Sums of squares for a spin-½ chain of period two with XZZ, XZ, Z and X terms

Each cell n ∈ ℤ has two spins ½, with Pauli matrices (Xₙ, Yₙ, Zₙ) and (X′ₙ, Y′ₙ, Z′ₙ), and

H = Σₙ [X′ₙZₙ₊₁Z′ₙ₊₁ − XₙZ′ₙ − Z′ₙ + 0.5 Xₙ].

Bound the ground-state energy per cell, e, by writing H as a constant plus squares.

Bounds are rounded outwards (lower ones down, upper ones up). Gaps come from the printed numbers.

Term by term, e ≥ −3.5. Anticommuting terms do better, with a term shared among its translates where that helps: (0.5X′₁Z₂Z′₂ + 0.5X′₂Z₃Z′₃ − X₂Z′₂)² = 1.5, which leaves −Z′₁ and 0.5X₁, so e ≥ −1 − 0.5 − √1.5 ≥ −2.725.

A square A†A has a nonnegative mean, and a Pauli string's lies in [−1, 1]. Write ≃ for equality once summed over translates.
A = 2 − Z′₁ − X₁Z′₁ + X′₁Z₂Z′₂ has A†A = 7 + 2X₁ − 4Z′₁ − 4X₁Z′₁ + 4X′₁Z₂Z′₂.
The summand of H is then ≃ 0.25 A†A − 1.75, so e ≥ −1.75.

A better choice:
B = 10 + 4X₁ − 7Z′₁ − 6X₁Z′₁ + 6X′₁Z₂Z′₂ has B†B = 237 + 164X₁ − 188Z′₁ − 176X₁Z′₁ + 120X′₁Z₂Z′₂ + 48X₁X′₁Z₂Z′₂.
C = 8 − 6X₂ + 2Z′₂ − 2iX′₁Y₂ − 3X₂Z′₂ + 6X′₁Z₂Z′₂ has C†C = 153 − 108X₂ + 68Z′₂ − 96X₂Z′₂ + 84X′₁Z₂Z′₂ ≃ 153 − 108X₁ + 68Z′₁ − 96X₁Z′₁ + 84X′₁Z₂Z′₂.
D = 5Z′₁Z₂ − 3X₁Z₂ + 4X′₁Z′₂ + 6iY′₁Z′₂ has D†D = 86 − 48Z′₁ − 30X₁Z′₁ + 60X′₁Z₂Z′₂ − 24X₁X′₁Z₂Z′₂.
The summand of H is then ≃ 0.00378 B†B + 0.00111 C†C + 0.0076 D†D − 1.71929 − 0.00004 X₁ − 0.00004 Z′₁ − 0.00016 X₁Z′₁ − 0.00284 X′₁Z₂Z′₂ + 0.00096 X₁X′₁Z₂Z′₂, so e ≥ −1.72333, after subtracting the sizes of the leftover strings.

Matrix-product states of bond dimension χ give e ≤ −1.68062 (χ = 2) and −1.680748 (χ = 4 to 32). From its unrounded means, the best has ⟨B†B⟩ = 4.02, ⟨C†C⟩ = 3.13 and ⟨D†D⟩ = 2.559. With their weights these contribute 0.0152 + 0.0035 + 0.0194 = 0.0381 to its excess of about 0.0426 over −1.72333, and the leftover strings the rest. The best product state found has −1.500000, which puts the correlation energy at about 0.180748. Gaps to −1.680748 below are fractions of that.

A semidefinite program finds the best squares built from all strings, of limited length, in a window of sites (ordered 1, 1′, 2, …), with leftover terms of H bounded by their size:

most factors | most sites spanned | window | strings | e ≥ | gap | time
1 | 1 | 4 | 13 | −2.50001 | 453% | 0.02 s
1 | 1 | 12 | 37 | −2.50001 | 453% | 0.02 s
2 | 2 | 4 | 40 | −1.726 | 25% | 0.02 s
2 | 2 | 10 | 112 | −1.697 | 9.0% | 0.04 s
2 | 3 | 6 | 100 | −1.694 | 7.3% | 0.04 s
3 | 3 | 4 | 112 | −1.717 | 20% | 0.03 s
3 | 3 | 6 | 208 | −1.68109 | 0.19% | 0.1 s
2 | 3 | 10 | 184 | −1.692 | 6.2% | 0.07 s
3 | 3 | 8 | 304 | −1.680795 | 0.026% | 0.2 s
3 | 3 | 12 | 496 | −1.680769 | 0.012% | 0.7 s
3 | 4 | 6 | 397 | −1.680788 | 0.022% | 0.3 s
4 | 4 | 6 | 640 | −1.680788 | 0.022% | 0.9 s
4 | 4 | 8 | 1024 | −1.680786 | 0.021% | 2 s

So −1.680769 ≤ e ≤ −1.680748. The lower bound comes from the row (3, 3, 12), by a separate certificate that is not printed.

uncertified mean | best row's optimum | trial state
X′ₙZₙ₊₁Z′ₙ₊₁ | −0.330 | −0.330
XₙZ′ₙ | 0.880 | 0.880
Z′ₙ | 0.940 | 0.940
Xₙ | 0.940 | 0.940
XₙX′ₙZₙ₊₁Z′ₙ₊₁ | −0.330 | −0.330